An infinite checkerboard sheet of HeH, with a cell of 2 bohr

The sheet has two perpendicular axes of 2 bohr, and each cell holds He at (0, 0, 0) and H at (1/2, 1/2, 0), given as two fractions of those axes and a height z in bohr. The nuclei are clamped point charges, Z = 2 and 1. Electrons, N = 3 per cell, move in all of three-dimensional space with kinetic energy p²/2 and repulsion 1/r (atomic units). Bound the ground-state energy per cell, e, in the limit of large periodic supercells. Then do the same for a second geometry (checkerboard sheet), with N = 3. That sheet has two perpendicular axes of 4 bohr, and each cell holds He at (0, 0, 0) and H at (1/2, 1/2, 0), given as two fractions of those axes and a height z in bohr.

Bounds are rounded outwards (lower ones down, upper ones up). Gaps, percentages and bounds on energy differences come from the printed numbers.

From below. Replace the repulsion by erf(r/s)/r with s = 0.87, which is smaller and has a positive Fourier transform. Its energy then lies above its tangent at any reference charge (Onsager). Neutralize each nucleus by Gaussian clouds ∝ exp(−r²/w²), with the charges He 1.3 (w = 0.47) + 0.7 (w = 1.6); H 0.6 (w = 0.53) + 0.4 (w = 2.6). The electrons become independent, and a cloud of charge q adds q erf(r/√(w² + s²))/r to its nucleus's potential, which makes it short-ranged:

r | 0.3 | 0.5 | 1 | 2
He | −4.8 | −2.2 | −0.50 | −0.045
H | −2.5 | −1.2 | −0.34 | −0.062

The constants per cell are −N/(s√π) = −1.945 for the electrons' self-energy, −1.829 for the clouds', and 2.787 from the leftover repulsions Σqq′ erfc(d/√(w² + w′² + s²))/d between sites at distance d. They come from these pairs, at unrounded d:

pair | d | number per cell | energy
He–H | 1.414 | 4 | 1.624
He–He | 2.000 | 2 | 0.377
H–H | 2.000 | 2 | 0.227
He–He | 2.828 | 2 | 0.078
H–H | 2.828 | 2 | 0.085
others | – | – | 0.396

Neumann walls can only lower the levels, so cut space at a centred slab of thickness 8. Outside it the potential exceeds −0.024, so nothing there lies below the Fermi level, −0.0332. Each screened nucleus's potential is negative from the walls on, so adding its mirror images lowers the potential inside and makes it periodic. Those bands are certified with 2209 cosine and plane waves, where a Schur complement for the others costs 0.041, and on 361 k-points, where concavity in k costs 0.021. With both allowances they sum to at least −3.118, and the occupied ones, with all but the farthest waves' part of that complement, are:

band | parity | near k = 0 | sampled range | electrons | energy
1 | even in z | −2.110 | −2.110 to −0.585 | 2 | −2.857
2 | even in z | −0.038 | −0.534 to 0.547 | 0.6 | −0.158
3 | odd in z | −0.334 | −0.334 to 1.943 | 0.4 | −0.073
The energies total −3.088. Concavity, the farthest waves and rounding take off another 0.030.

From above. Take Bloch orbitals that vanish on the walls (2128 waves, periodic parts frozen around each of 100 k-points). Confining the electric field to the slab can only raise its energy (Thomson), which bounds the electrostatics by an Ewald sum over mirror images. The freezing damps exchange at separation r by no more than a factor 1 − (r/11)², and what lies beyond is negative and dropped.

trial state | kinetic | ions and Hartree ≤ | exchange ≤ | e ≤ | time
unpolarized | 4.912 | −5.817 | −1.551 | −2.45 | 17 s

The lower bound depends on the clouds as follows, each with its own s. The sums list the three constants in the order above, and gaps are relative to the trial state's exchange energy.

clouds | s | constants + bands | e ≥ | gap to −2.45, over 1.551 | time
points (w = 0) | 1.3 | −1.302 − 2.170 + 0.859 − 2.253 | −4.87 | 156% | 8 s
He 2 (w = 0.6); H 1 (w = 2) | 0.87 | −1.945 − 2.048 + 3.003 − 3.123 | −4.12 | 108% | 8 s
He 1.3 (w = 0.47) + 0.7 (w = 1.6); H 0.6 (w = 0.53) + 0.4 (w = 2.6) | 0.87 | −1.945 − 1.829 + 2.787 − 3.118 | −4.11 | 107% | 8 s

At fixed clouds, s trades two losses, measured here in the best trial state: the dropped repulsion erfc(r/s)/r, mirror images included, and the energy of the density's fluctuations about its mean.

s | dropped repulsion | fluctuations | constants + bands | e ≥
0.39 | 0.147 | 2.92 | −4.340 − 2.323 + 2.364 − 1.551 | −5.85
0.61 | 0.350 | 1.49 | −2.775 − 2.087 + 2.507 − 2.128 | −4.49
0.87 | 0.699 | 0.823 | −1.945 − 1.829 + 2.787 − 3.118 | −4.11
1.1 | 1.10 | 0.543 | −1.539 − 1.636 + 3.135 − 4.247 | −4.29
1.3 | 1.52 | 0.400 | −1.302 − 1.495 + 3.509 − 5.355 | −4.65

The walls can also be moved in. The spreads are the electrons' uncertified rms z.

slab | potential outside ≥ | e ≥ (Neumann) | spread | e ≤ (Dirichlet) | spread
5 | −0.23 | −4.21 | some at the floor | −2.35 | 0.672
6 | −0.11 | −4.14 | some at the floor | −2.41 | 0.733
8 | −0.024 | −4.11 | 0.807 | −2.45 | 0.794

So −4.11 ≤ e ≤ −2.45, a gap of 0.553 per electron. Per cell it is 107% of the trial exchange energy and 68% of the upper bound's size. Narrowing the slab to 5 costs 0.10 below and 0.10 above, and there the proved floor outside, which is not sharp, limits the Fermi level. At s = 0.87 the two losses make up 42.1% and 49.6% of the gap, and the band sum's allowances 3.7%, which leaves 4.6% for the rest.

The second sheet. With s = 1.4 and the clouds He 1.2 (w = 0.5) + 0.8 (w = 1.1); H 0.6 (w = 0.94) + 0.4 (w = 1.9), the pair terms include 0.178 from 4 He–H at 2.828, 0.005 from 2 He–He at 4.000 and 0.012 from 2 H–H at 4.000. In a slab of 8, the floor outside is −0.0026 and the bands fill to −0.0367:

band | parity | near k = 0 | sampled range | electrons | energy
1 | even in z | −0.861 | −0.861 to −0.773 | 2 | −1.626
2 | even in z | −0.021 | −0.100 to 0.074 | 1 | −0.067
The energies total −1.693. Concavity, the farthest waves and rounding take off another 0.028.

trial state | kinetic | ions and Hartree ≤ | exchange ≤ | e ≤ | time
unpolarized | 3.234 | −5.146 | −1.177 | −3.08 | 6 s

clouds | s | constants + bands | e ≥ | gap to −3.08, over 1.177 | time
points (w = 0) | 1.7 | −0.996 − 1.659 + 0.055 − 1.745 | −4.35 | 108% | 25 s
He 2 (w = 0.76); H 1 (w = 1.3) | 1.4 | −1.209 − 1.523 + 0.156 − 1.678 | −4.26 | 100% | 33 s
He 1.2 (w = 0.5) + 0.8 (w = 1.1); H 0.6 (w = 0.94) + 0.4 (w = 1.9) | 1.4 | −1.209 − 1.518 + 0.196 − 1.721 | −4.26 | 100% | 31 s

s | dropped repulsion | fluctuations | constants + bands | e ≥
0.63 | 0.163 | 1.67 | −2.687 − 2.161 + 0.087 − 0.483 | −5.25
0.98 | 0.315 | 0.837 | −1.727 − 1.835 + 0.120 − 1.023 | −4.47
1.4 | 0.518 | 0.456 | −1.209 − 1.518 + 0.196 − 1.721 | −4.26
1.8 | 0.738 | 0.292 | −0.940 − 1.288 + 0.314 − 2.426 | −4.34
2.1 | 0.922 | 0.222 | −0.806 − 1.151 + 0.436 − 2.951 | −4.48

slab | potential outside ≥ | e ≥ (Neumann) | spread | e ≤ (Dirichlet) | spread
5 | −0.060 | −4.29 | 0.751 | −3.03 | 0.650
6 | −0.021 | −4.27 | 0.772 | −3.07 | 0.699
8 | −0.0026 | −4.26 | 0.786 | −3.08 | 0.750

So −4.26 ≤ e ≤ −3.08, a gap of 0.393 per electron. Per formula unit, the second energy minus the first lies between −1.81 and 1.03, though the upper bounds alone differ by −0.63.